Raising a lower bound a few Pauli strings at a time: 6 electrons in 5 orbitals of nitric acid with its H–O1–N–O3 dihedral at 0°

Nitric acid (HNO₃, SMILES O[N+](=O)[O-], with its heavy atoms numbered from the left), with its H–O1–N–O3 dihedral at 0°. Bond lengths in Å: O1–N 1.39; N–O3 1.19; N–O4 1.18. We keep 6 electrons in 5 delocalized RHF/6-31G orbitals, named by their main parts, and freeze the other 26. Filled in the mean field: 1 = σ(O1–N) + sp(O1), 2 = σ(O1–N) − sp(O1), 3 = π(N–O4). Empty: 4 = π*(O3–N–O4), 5 = σ*(O1–N).

We keep only the states in which each of the orbital pairs (1, 5) and (3, 4) holds one up and one down electron. Orbital 2 stays full. Each electron is then a qubit, which is 0 in the first orbital of its pair and 1 in the second. Qubits 1 and 2 are the pairs' up electrons, and 3 and 4 their down electrons. Leaving out states can only raise the energy, so a lower bound for these qubits is not one for the whole active space. In Pauli strings, with rounded coefficients in millihartree and without its constant or any very small terms, H is defined as the average of this sum and its image under the exchange of qubits 1 ↔ 3 and 2 ↔ 4:
−100 X1 − 1082 Z1 − 159 X2 − 489 Z2 + 40 X1X2 + 11 X1Z2 + 10 Z1X2 + 6 Z1Z2 + 151 X1X3 + 71 X1Z3 + 26 Z1Z3 + 60 X1X4 + 18 X1Z4 + 14 Z1X4 + 8 Z1Z4 + 147 X2X4 + 134 X2Z4 + 40 Z2Z4

E₀ is the lowest eigenvalue of this H. Its energy is linear in the moments, the expectation values of Pauli strings. As H is real, we can take the state to be real, so that strings with an odd number of Y's have moment zero. We also average the state over the exchange, so that a string and its image have the same moment. Minimizing ⟨H⟩ over all values of the moments that meet a chosen set of necessary conditions is a semidefinite program, and gives a lower bound (the moment or sum-of-squares hierarchy, or bootstrap).

The conditions that we impose are:
- Box bounds: every moment is within ±1.
- The square O†O has ⟨O†O⟩ ≥ 0 for every real combination O of the operators in a chosen basis, so that their moment matrix ⟨A†B⟩ is positive semidefinite. The basis can hold 1 and any string, times i if it has an odd number of Y's. Products follow from X² = Y² = Z² = 1, XY = iZ, YZ = iX and ZX = iY. A moment enters the program when it first appears in H or in a condition, so a larger basis can bring new unknowns. So we test a candidate on the known part of its matrix, leaving out the operators whose products with it are new moments.

This H is small enough to diagonalize, so we do that first. To make a trial state, we take the main kets of the exact lowest state, and optimize and round their amplitudes. This trial state, which we don't normalize, gives an upper bound. Its kets give the qubits in order, with Z = 1 on 0 and Z = −1 on 1.
ψ = 100|0000⟩ − 16|0101⟩ − 7|1010⟩ − 4|0100⟩ − 4|0001⟩ − 2|0110⟩ − 2|1001⟩ + |1111⟩
Its energy is U ≈ −1526.153, and its correlation energy, counted from its first ket, is 35. By the gap we mean U minus the lower bound, and by a gain or loss a rise or fall of the lower bound. We also use E₀ to judge our progress and decide when to stop.

We start with these operators in the basis:
Basis: 1
The bound is then −2566.

At each step we look for single operators or small groups that would rule out the current minimizer, and shortlist them, mainly by cheap estimates that use ψ. We try each candidate by solving again, and keep the one that raises the bound most per operator. Those that we show or work through are picked afterwards: the winner, and a sample that favours large gains and violations. Choices are made before rounding, and ties or very near ties are broken arbitrarily. Gains, losses and computed bounds follow from the rounded gaps, so a very small gain or loss shows as zero. Moments, matrix entries, weights and other diagnostics are each rounded from unrounded values, so they can disagree in the last digits, or show as zero when small. Numbers are computed in floating point unless they are called proved. Proved bounds are rounded outwards, and the windows between them come from the printed numbers, as do percentages. By the minimizer we mean the optimal moments, taken near their analytic centre if they aren't unique.

The dual solution is a certificate: it writes ⟨H⟩ as the bound plus nonnegative terms, such as weighted squares. A term's slack is its value in ψ, so the slacks add up to the gap and show where the bound, or ψ, falls short. In a tight certificate, an operator's square can therefore have a large weight only if the operator nearly annihilates ψ. A certificate's split into squares isn't unique, so squares that we quote in different places can come from different splits. In tables, O combines the new operators, and perhaps some already in the basis, so that its square has a negative average at the minimizer.

Step 1. The gap is 1040. We try 22 candidates, and show 6.
Terms with most slack, taking at most one from each block: 159(1 − ⟨X2⟩) has 169; 151(1 + ⟨X1X3⟩) has 130.
The off-diagonal moments that lower the minimizer's energy most, relative to ψ, are ⟨X2⟩ = 1 (−0.06 in ψ; coefficient −159 in ⟨H⟩, counting every term with this moment), ⟨X1X3⟩ = −1 (−0.14 in ψ; coefficient 151 in ⟨H⟩), ⟨X2Z4⟩ = −1 (−0.09 in ψ; coefficient 134 in ⟨H⟩) and ⟨X2X4⟩ = −1 (−0.31 in ψ; coefficient 147 in ⟨H⟩).
add | O | ⟨O†O⟩ | in ψ | gain
X1, X2, X3 | X1 + X2 + X3 − 1 | −8.0 | 3.8 | 199
X1, X1X2, X1Z4 | X1 − X1X2 − X1Z4 − 1 | −8.0 | 2.1 | 343
X1, X1Z3, X1X4 | X1 − X1Z3 − X1X4 − 1 | −8.0 | 1.9 | 220
X2, Z4 | X2 + Z4 − 1 | −3.0 | 1.1 | 264
X2, X1X2, X2Z4 | X2 − X1X2 − X2Z4 − 1 | −8.0 | 2.1 | 343
X2, Z1X2, X2X3 | X2 − Z1X2 − X2X3 − 1 | −8.0 | 1.9 | 220
We keep X2 and Z4.

Step 2. The gap is 776. We try 50 candidates, and show 7.
Terms with most slack: 151(1 + ⟨X1X3⟩) has 130; 147(1 + ⟨X2X4⟩) has 102; 100(1 − ⟨X1⟩) has 100.
Off the diagonal, the energy is lowered most by ⟨X1X3⟩ = −1 (−0.14 in ψ; coefficient 151 in ⟨H⟩), ⟨X2⟩ = 0.67 (−0.06 in ψ; coefficient −159 in ⟨H⟩), ⟨X2X4⟩ = −1 (−0.31 in ψ; coefficient 147 in ⟨H⟩) and ⟨X1⟩ = 1 (0.00 in ψ; coefficient −100 in ⟨H⟩).
The minimizer has ⟨Z1X2⟩ = −1 (−0.06 in ψ; coefficient 10 in ⟨H⟩), ⟨X2⟩ = 0.67 (−0.06 in ψ; coefficient −159 in ⟨H⟩) and ⟨Z1⟩ = 1. For O = Z1X2 − 0.9 X2 + 0.9,
⟨O†O⟩ = 2.62 − 1.8⟨Z1⟩ + 1.8⟨Z1X2⟩ − 1.62⟨X2⟩ = 2.62 − 1.80 − 1.80 − 1.09 = −2.07, against 0.83 in ψ.
Adding Z1X2 would bring in the new moment ⟨Z1X2Z4⟩, and constrain ⟨Z1⟩ and ⟨Z1X2⟩, whose box-bound terms have slack 11 + 9 = 20. It gains 16.
Other candidates:
add | O | ⟨O†O⟩ | in ψ | gain
X1 | X1 + Z4 − 1 | −2.9 | 1.1 | 79
Z3 | Z3 + Z4 − 1 | −2.9 | 1.0 | 33
iY2Z3 | X2 − 0.8 iY2Z3 − 0.6 | −0.40 | 3.6 | 7
X2X4 | X2X4 − 0.9 X2 + 1 | −1.6 | 2.4 | 131
iX2Y4 | Z4 + 0.7 iX2Y4 − 0.7 | −0.78 | 0.22 | 121
iZ3Y4 | Z4 + 0.7 iZ3Y4 − 0.7 | −0.78 | 0.56 | 10
We keep X2X4.

Step 3. The gap is 645. We try 50 candidates, and show 11.
(a) The minimizer has ⟨X1⟩ = 1 (0.00 in ψ; coefficient −100 in ⟨H⟩), ⟨X1Z3⟩ = −1 (0.00 in ψ; coefficient 71 in ⟨H⟩), ⟨X1X3⟩ = −1 (−0.14 in ψ; coefficient 151 in ⟨H⟩) and ⟨Z1⟩ = 1. For O = X3 + 0.8 X1 + 0.8 Z1 − 1,
⟨O†O⟩ = 3.28 + 1.6⟨X1X3⟩ + 1.6⟨X1Z3⟩ − 3.6⟨X1⟩ − 1.6⟨Z1⟩ = 3.28 − 1.60 − 1.60 − 3.60 − 1.60 = −5.12, against 1.5 in ψ.
Adding X1, Z1 and X3 would bring in the new moments ⟨X1X2X4⟩ and ⟨Z1X2X4⟩, and constrain ⟨X1X3⟩, ⟨X1⟩, ⟨X1Z3⟩, ⟨X1X4⟩ and 6 more, whose box-bound terms have slack 130 + 100 + 71 + 58 + 105 = 464. They gain 304, and separately they gain 51, 20 and 41.
(b) For O = X1 + 0.7 X3 + 0.7 Z3,
⟨O†O⟩ = 1.98 + 1.4⟨X1X3⟩ + 1.4⟨X1Z3⟩ = 1.98 − 1.40 − 1.40 = −0.82, against 1.8 in ψ.
Adding X1, X3 and Z3 would bring in the new moments ⟨X1X2X4⟩ and ⟨Z1X2X4⟩, and constrain ⟨X1X3⟩, ⟨X1⟩, ⟨X1Z3⟩, ⟨X1X4⟩ and 6 more, whose box-bound terms have slack 130 + 100 + 71 + 58 + 105 = 464. They gain 303, and separately they gain 51, 41 and 18.
Gains from other candidates: X1 → 51; Z1 and X3 → 193; iY2 → 20; X3 → 41; X1X4 → 74; iY2X3 → 8; iY2Z4 → 20; iX3Y4 → 30; iX2X3Y4 → 3.
We keep X1, Z1 and X3. The new certificate has X1 in the square of X3 + 0.79 X1 + 0.26 X2 − 0.29 + …, with weight 95, and its cross terms with X1 supply all of the coefficient 40 of ⟨X1X2⟩ in ⟨H⟩.

Step 4. The gap is 341. We try 50 candidates, and show 7.
(a) The minimizer has ⟨X1X3⟩ = −0.99 (−0.14 in ψ; coefficient 151 in ⟨H⟩) and ⟨Z1⟩ = 1.00. For O = X3 + 0.7 X1 + 0.7 iY3,
⟨O†O⟩ = 1.98 + 1.4⟨X1X3⟩ − 1.4⟨Z1⟩ = 1.98 − 1.39 − 1.40 = −0.81, against 0.40 in ψ.
Adding iY3 gains 134.
(b) The minimizer has ⟨Z1X4⟩ = −1 (−0.06 in ψ; coefficient 14 in ⟨H⟩) and ⟨X1X2⟩ = 0.86 (0.01 in ψ; coefficient 40 in ⟨H⟩). For O = X2 + 0.8 Z1X2X4 − 0.7 X1,
⟨O†O⟩ = 2.13 + 1.6⟨Z1X4⟩ − 1.4⟨X1X2⟩ = 2.13 − 1.60 − 1.20 = −0.67, against 2.0 in ψ.
Adding Z1X2X4 would bring in the new moment ⟨X1X2Z3X4⟩, and constrain ⟨Z1X4⟩, whose box-bound term has slack 13. It gains 11.
Gains from other candidates: Z2 → 84; Z3 → 72; X2X3 → 2; Z2Z4 → 72; X1X3Z4 → 74.
We keep iY3. To see why iY3 and X3 go together, note that iY3|0000⟩ = −X3|0000⟩. So this ket of ψ is annihilated by iY3 + X3. Its square averages to 0.021 in ψ, against 1.0 for iY3 alone. The new certificate has iY3 in the square of X3 + iY3 + 0.14 X1 − 0.07 + …, with weight 533.

Step 5. The gap is 206.6. We try 50 candidates, and show 9.
Terms with most slack: 40(1 + ⟨Z2Z4⟩) has 80; 26(1 + ⟨Z1Z3⟩) has 52; the square of Z4 + 0.57 X2 + 0.32 X1 − 0.93 + … with weight 101 has 44.
(a) The minimizer has ⟨Z1Z3⟩ = −1 (1.00 in ψ) and ⟨Z1⟩ = 1.00. For O = Z1 − Z1Z3 − 1,
⟨O†O⟩ = 3 − 4⟨Z1⟩ + 2⟨Z1Z3⟩ = 3.00 − 4.00 − 2.00 = −3.00, against 1.0 in ψ.
Adding Z1Z3 would bring in the new moments ⟨Z1X2Z3⟩, ⟨Z1Z2Z3⟩ and ⟨Z1X2Z3X4⟩, and constrain ⟨Z1Z3⟩, whose box-bound term has slack 52. It gains 51.6.
(b) The minimizer has ⟨Z1Z2⟩ = −1 (0.94 in ψ) and ⟨Z2⟩ = 0.91. For O = Z1 + Z2 − 1,
⟨O†O⟩ = 3 + 2⟨Z1Z2⟩ − 2⟨Z1⟩ − 2⟨Z2⟩ = 3.00 − 2.00 − 2.00 − 1.82 = −2.82, against 1.0 in ψ.
Adding Z2 would constrain ⟨Z2Z4⟩ and ⟨Z1Z2⟩, whose box-bound terms have slack 80 + 12 = 92. It gains 100.6.
Gains from other candidates: iY2 and X2Z4 → 105.9; Z3 → 73.3; iY1X2 → 17.2; iX2Y3 → 10.4; Z2Z4 → 72.8; X1Z2Z3 → 10.5; Z1X2Z3X4 → 11.3.
We keep Z2. Note that Z2|0000⟩ = |0000⟩. So this ket of ψ is annihilated by Z2 − 1. Its square averages to 0.11 in ψ, against 1.0 for Z2 alone. The new certificate has Z2 in the square of X3 + 0.99 iY3 − 0.89 Z2 + 1.71 + …, with weight 33.

Step 6. The gap is 106.0. We try 50 candidates, and show 10.
Terms with most slack: 26(1 + ⟨Z1Z3⟩) has 52; the square of Z4 + 0.41 X2 − 0.27 X2X4 − 0.98 + … with weight 168 has 39.
(a) The minimizer has ⟨Z1Z3⟩ = −1 (1.00 in ψ) and ⟨Z1⟩ = 0.99. For O = Z1 + Z3 − 1,
⟨O†O⟩ = 3 + 2⟨Z1Z3⟩ − 4⟨Z1⟩ = 3.00 − 2.00 − 3.96 = −2.96, against 1.0 in ψ.
Adding Z3 would constrain ⟨Z1Z3⟩ and ⟨Z1X4⟩, whose box-bound terms have slack 52 + 13 = 65. It gains 63.2.
(b) For O = Z1 − Z1Z3 − 1,
⟨O†O⟩ = 3 − 4⟨Z1⟩ + 2⟨Z1Z3⟩ = 3.00 − 3.96 − 2.00 = −2.96, against 1.0 in ψ.
Adding Z1Z3 would bring in the new moments ⟨Z1X2Z3⟩, ⟨Z1Z2Z3⟩ and ⟨Z1X2Z3X4⟩, and constrain ⟨Z1Z3⟩, whose box-bound term has slack 52. It gains 51.7.
Gains from other candidates: X1Z2 → 3.1; Z1X3 → 51.9; iZ1Y3 → 51.6; iX2Y4 → 6.2; X1Z2Z4 → 3.8; Z1Z2X4 → 14.9; Z1Z3Z4 → 44.4; X2Z3Z4 → 5.1.
We keep Z3. Note that Z3|0000⟩ = |0000⟩. So this ket of ψ is annihilated by Z3 − 1. Its square averages to 0.021 in ψ, against 1.0 for Z3 alone. The new certificate has Z3 in the square of X3 + 0.99 iY3 + 0.3 Z3 + 0.08 X2 − 0.44 + …, with weight 295, and its cross terms with Z3 supply all of the coefficient 14 of ⟨Z1X4⟩ in ⟨H⟩.

If a square averages to −v at the minimizer, forcing it up to zero should raise the bound by about kv²/2, where k is its stiffness. A new operator often gains more than that, since it allows other squares too. One extra solve gives the stiffness of every square: 1/k = gᵀ(∇²Φ)⁻¹g, where g is the gradient of that average with respect to the independent moments, and Φ = −μ Σ log det is the interior-point solver's barrier, summed over the blocks and scalar inequalities, at the central path's point with μ = gap/200. These estimates can be a poor guide, so we leave them out at steps where box bounds account for much of the gap, and out of a step's table, or its set of worked examples, if that has an estimate far above the gap.

Step 7. The gap is 42.8. We try 50 candidates, and show 10.
(a) The minimizer has ⟨X2Z4⟩ = −0.53 (−0.09 in ψ; coefficient 134 in ⟨H⟩), ⟨Z1X2⟩ = −0.08, ⟨Z1Z2⟩ = 0.90 and ⟨Z2Z4⟩ = 0.78. For O = Z2 − 0.8 Z1 + 0.8 iY2Z4 + 0.5 X2,
⟨O†O⟩ = 2.53 − 1.6⟨Z1Z2⟩ + 1.6⟨X2Z4⟩ − 0.8⟨Z1X2⟩ − 0.8⟨Z2Z4⟩ = 2.53 − 1.44 − 0.85 + 0.06 − 0.62 = −0.32, against 0.15 in ψ.
Adding iY2Z4 would bring in the new moment ⟨Y1Z2Y4⟩, and give the enlarged matrix the lowest eigenvalue −0.21, whose eigenvector's square has stiffness 620, which suggests a gain of 14. It gains 33.2.
(b) The minimizer has ⟨X1X2⟩ = −0.52 (0.01 in ψ; coefficient 40 in ⟨H⟩) and ⟨Z1⟩ = 0.99. For O = X3 + 0.9 iY3 + 0.5 X4,
⟨O†O⟩ = 2.06 − 1.8⟨Z1⟩ + ⟨X1X2⟩ = 2.06 − 1.78 − 0.52 = −0.24, against 0.29 in ψ.
Adding X4 would give eigenvalue −0.19 and stiffness 370, so we expect 6.7. It gains 10.4.
Gains from other candidates: iY2 → 32.2; iY1X2 → 4.2; Z1Z3 → 0.3; iY3X4 → 4.4; Z3X4 → 7.6; X1X2Z3 → 1.8; Z1X2Z4 → 13.8; Z2X3X4 → 3.5.
We keep iY2Z4. Note that iY2Z4|0000⟩ = −X2|0000⟩. So this ket of ψ is annihilated by iY2Z4 + X2. Its square averages to 0.015 in ψ, against 1.0 for iY2Z4 alone. The new certificate has iY2Z4 in the square of iY2Z4 + 0.95 X2 + 0.92 Z2 − 1.89 + …, with weight 41, and its cross terms with iY2Z4 supply 75 of the coefficient 134 of ⟨X2Z4⟩ in ⟨H⟩.

Step 8. The gap is 9.64. We try 51 candidates, and show 9.
add | lowest eigenvector of the enlarged matrix | eigenvalue −v | eigenvector's square in ψ | k | kv²/2 | gain
iY1 | 0.7 X1 + 0.6 iY1 + 0.3 X2 − 0.2 Z2 + … | −0.086 | 0.075 | 720 | 2.7 | 6.25
X4 | 0.7 X3 + 0.6 iY3 + 0.3 X4 − 0.2 Z4 + … | −0.11 | 0.081 | 550 | 3.3 | 7.54
iY4 | 0.5 Z2 + 0.5 Z4 − 0.4 X2X4 + 0.1 iY4 + … | −0.012 | 0.016 | 11000 | 0.79 | 1.35
X1X2 | 0.4 Z1 + 0.3 Z2 − 0.3 X1X2 − 0.8 + … | −0.090 | 0.10 | 520 | 2.1 | 4.29
Z1Z4 | 0.5 Z1 − 0.5 Z1Z4 + 0.5 Z4 − 0.5 + … | −0.011 | 0.0020 | 310 | 0.02 | 0.01
X2X3, iX2Y3 | 0.7 X2X3 + 0.6 iX2Y3 + 0.3 X2X4 + 0.07 Z3 + … | −0.077 | 0.089 | 620 | 1.8 | 3.71
X2Z4 | 0.4 Z4 + 0.4 Z2 − 0.2 X2Z4 − 0.8 + … | −0.0060 | 0.0020 | 45000 | 0.81 | 1.25
Z3X4 | 0.7 iY3 + 0.6 X3 + 0.3 Z3X4 − 0.2 Z4 + … | −0.088 | 0.087 | 580 | 2.2 | 4.38
Z2X3X4 | 0.7 Z2 − 0.6 Z3 + 0.3 Z2X3X4 − 0.2 X2X4 + … | −0.043 | 0.094 | 380 | 0.35 | 0.78
We keep X4.

Step 9. The gap is 2.096. We try 50 candidates, and show 10.
Terms with most slack: the square of X3 + 0.98 iY3 + 0.31 Z2 − 0.93 + … with weight 157 has 1.3.
The minimizer has ⟨Z1Z3⟩ = 0.949 (1.00 in ψ), ⟨Z1⟩ = 0.987 and ⟨X1X3⟩ = −0.152. For O = X3 + 0.5 iY3 − 0.5 Z1X3 + 0.2 X1,
⟨O†O⟩ = 1.54 − 2⟨Z1⟩ + 0.4⟨X1X3⟩ + 0.5⟨Z1Z3⟩ = 1.540 − 1.974 − 0.061 + 0.475 = −0.020, against 0.0047 in ψ.
Adding Z1X3 would bring in 5 new moments, and give eigenvalue −0.015 and stiffness 20000, so we expect 2.3, except that a gain can't exceed the gap. It gains 0.845.
Gains from other candidates: X1X3 → 0.841; X1Z3 and iY1Z3 → 0.822; iY1X3 → 0.015; Z1Z3 → 0.400; iX2Y4 → 0.363; Z2X4 → 0.333; iZ2Y4 → 0.341; Z2Z4 → 0.283; X1Z2X3 → 0.529.
We keep Z1X3. The new certificate has Z1X3 in the square of X3 + 0.65 iY3 − 0.34 Z1X3 + 0.14 X1 + …, with weight 62.

Step 10. The gap is 1.251. We try 50 candidates, and show 10.
Terms with most slack: the square of X3 + 0.97 iY3 + 0.69 Z2 − 1.11 + … with weight 118 has 0.80.
Off the diagonal, the energy is lowered most by ⟨X2X4⟩ = −0.315 (−0.308 in ψ; coefficient 147 in ⟨H⟩), ⟨X2Z4⟩ = −0.098 (−0.090 in ψ; coefficient 134 in ⟨H⟩), ⟨X1X2⟩ = −0.009 (0.009 in ψ; coefficient 40 in ⟨H⟩) and ⟨X1Z3⟩ = −0.003 (0.002 in ψ; coefficient 71 in ⟨H⟩).
add | eigenvector | −v | in ψ | k | kv²/2 | gain
iY2 | 0.6 X2 + 0.5 iY2 − 0.4 Z1 + 0.3 Z4 + … | −0.015 | 0.017 | 1000 | 0.11 | 0.533
iY4 | 0.5 X4 + 0.5 X2 + 0.5 iY4 + 0.4 iY2Z4 + … | −0.044 | 0.0041 | 490 | 0.47 | 0.540
Z1X2 | 0.5 Z1X2 − 0.5 X2 + 0.4 Z1 − 0.4 + … | −0.019 | 0.021 | 420 | 0.076 | 0.088
iZ1Y4 | 0.6 X2 + 0.5 iY2Z4 + 0.4 X4 + 0.3 iZ1Y4 + … | −0.025 | 0.0055 | 670 | 0.21 | 0.234
iX2Y4 | 0.6 X2X4 + 0.5 iX2Y4 + 0.3 Z3 + 0.3 Z1 + … | −0.11 | 0.011 | 130 | 0.79 | 0.502
iY2X4 | 0.6 X2X4 + 0.5 iY2X4 + 0.4 Z1 + 0.3 Z3 + … | −0.11 | 0.011 | 140 | 0.85 | 0.501
Z3Z4 | 0.7 Z3 − 0.6 Z3Z4 + 0.2 Z4 − 0.3 + … | −0.061 | 0.0085 | 290 | 0.54 | 0.201
Z1X2X4 | 0.5 Z1X2X4 − 0.4 X2X4 − 0.4 Z1 + 0.6 + … | −0.13 | 0.011 | 77 | 0.65 | 0.249
Z1Z2X4 | 0.6 X2 + 0.5 iY2Z4 + 0.3 X4 − 0.3 Z1Z2X4 + … | −0.019 | 0.0059 | 720 | 0.13 | 0.167
X2Z3X4 | 0.5 X2Z3X4 − 0.4 X2X4 − 0.4 Z3 + 0.6 + … | −0.13 | 0.011 | 79 | 0.67 | 0.232
We keep iY4. Note that iY4|0000⟩ = −X4|0000⟩. So this ket of ψ is annihilated by iY4 + X4. Its square averages to 0.11 in ψ, against 1.0 for iY4 alone. The new certificate has iY4 in the square of X4 + 0.98 iY4 − 0.17 X2X4 − 0.54 + …, with weight 117, and its cross terms with iY4 supply 39 of the coefficient 134 of ⟨X2Z4⟩ in ⟨H⟩.

Step 11. The gap is 0.711. We try 50 candidates, and show 8.
(a) The minimizer has ⟨Z1X2X4⟩ = −0.42 (−0.30 in ψ; coefficient 0 in ⟨H⟩), ⟨Z1⟩ = 0.99, ⟨Z2⟩ = 0.95 and ⟨X2X4⟩ = −0.31. For O = Z1 + X2X4 + 0.9 iX2Y4 − 0.6,
⟨O†O⟩ = 3.17 + 2⟨Z1X2X4⟩ − 1.2⟨Z1⟩ − 1.8⟨Z2⟩ − 1.2⟨X2X4⟩ = 3.170 − 0.840 − 1.188 − 1.710 + 0.372 = −0.196, against 0.038 in ψ.
Adding iX2Y4 would bring in the new moment ⟨Y1Y2X4⟩, and give eigenvalue −0.077 and stiffness 510, so we expect 1.5, except that a gain can't exceed the gap. It gains 0.437.
(b) The minimizer has ⟨Z2⟩ = 0.946. For O = Z2 − 0.4 X2Z3X4 − 1.1,
⟨O†O⟩ = 2.37 − 2.2⟨Z2⟩ + 0.88⟨Z1X2X4⟩ = 2.370 − 2.081 − 0.370 = −0.081, against 0.020 in ψ.
Adding X2Z3X4 would bring in the new moments ⟨Z1Z2X4⟩ and ⟨Z1X2Z3X4⟩, and give eigenvalue −0.10 and stiffness 340, so we expect 1.7, except that a gain can't exceed the gap. It gains 0.409.
Gains from other candidates: X1Z2 and iX1Y2Z3X4 → 0.344; Z1X2 → 0.407; Z1Z4 → 0.401; Z1X2X4 → 0.409; Z1X2Z4 → 0.410; iX2Y3X4 → 0.404.
We keep iX2Y4.

With 14 operators added, the bound is −1526.427 and the gap is 0.274. We stop here, because little is left to gain in this way.

Putting every allowed operator into the basis would leave a gap of 0.170.

To see which of the first 10 choices still matter, we take each out of the final basis in turn:
operators | gain when added | loss if removed now
X2, Z4 | 264 | 85.1
X2X4 | 131 | 0.012
X1, Z1, X3 | 304 | 334
iY3 | 134 | 5.87
Z2 | 100.6 | 78.8
Z3 | 63.2 | 0.049
iY2Z4 | 33.2 | 0.072
X4 | 7.54 | 7.14
Z1X3 | 0.845 | 1.120
iY4 | 0.540 | 0.475

For a proof in whole numbers, we take the conditions that we chose, and leave out operators or split blocks wherever that loses little. We then search for whole numbers near their sum-of-squares certificate for 40⟨H⟩, by lattice reduction and simulated annealing, having found nothing good enough for 20⟨H⟩. Each Gram matrix W below is given by its lower triangle. It is positive semidefinite, since in Gaussian elimination every pivot is positive, and so Σ W_AB ⟨A†B⟩ ≥ 0.

X3: 21566
iY3: 20468 19552
X4: 591 454 5864
iY4: 114 0 5763 5676
1: −505 −390 −4267 −4223 3709
Z2: 256 198 2272 2246 −1970 1074
Z4: 96 40 2273 2254 −1940 1010 1046
X2: 890 832 2182 2130 −1614 861 862 879
X1: 3020 2861 310 240 −238 124 104 209 432
iX2Y4: 21 0 909 900 −791 429 444 362 42 343
X2X4: 9 17 −345 −345 314 −159 −135 −108 −9 105 198
Z1: 1588 1498 297 264 −283 133 155 154 234 76 0 196
Z1X3: −899 −729 0 17 6 0 0 0 −126 2 0 −70 163
Z3: −1257 −1187 46 67 15 6 −13 −17 −174 0 0 −153 61 142
iY2Z4: −14 0 429 424 −355 192 192 202 15 82 −23 11 25 12 76
Pivots: 21566, 126, 5757, 2.1, 141, 14, 12, 26, 0.18, 15, 0.03, 37, 0.03, 0.06, 0.04

Subtract the averages of all these from 40⟨H⟩. For example, these coefficients of 40⟨H⟩ split as follows:
⟨X1⟩: −4000 = −4000 (Gram matrices)
⟨X2⟩: −6360 = −6360 (Gram matrices)
⟨X1X2⟩: 1600 = 1600 (Gram matrices)
⟨Z1X2⟩: 400 = 400 (Gram matrices)
⟨X1X3⟩: 6040 = 6040 (Gram matrices)
⟨X1Z3⟩: 2840 = 2840 (Gram matrices)
⟨X1X4⟩: 2400 = 2400 (Gram matrices)
⟨Z1X4⟩: 560 = 560 (Gram matrices)
⟨X2X4⟩: 5880 = 5880 (Gram matrices)
⟨X2Z4⟩: 5360 = 5360 (Gram matrices)
The remainder is −60916 − 10⟨Z1⟩ − 4⟨Z2⟩ − 112⟨Z1Z3⟩ − 2⟨Z1Z4⟩ − 16⟨Z2Z4⟩, which by the box bounds is at least −61060.
So E₀ ≥ −61060/40. The computed bound was −1526.427, so this shorter proof gives up 0.073.

With the trial state, we have proved −1526.500 ≤ E₀ ≤ −1526.152, a window of 0.348, or 1.0% of ψ's correlation energy. Our earlier diagonalization gave E₀ ≈ −1526.323, so the lower bound is off by 0.177 and the upper by 0.171.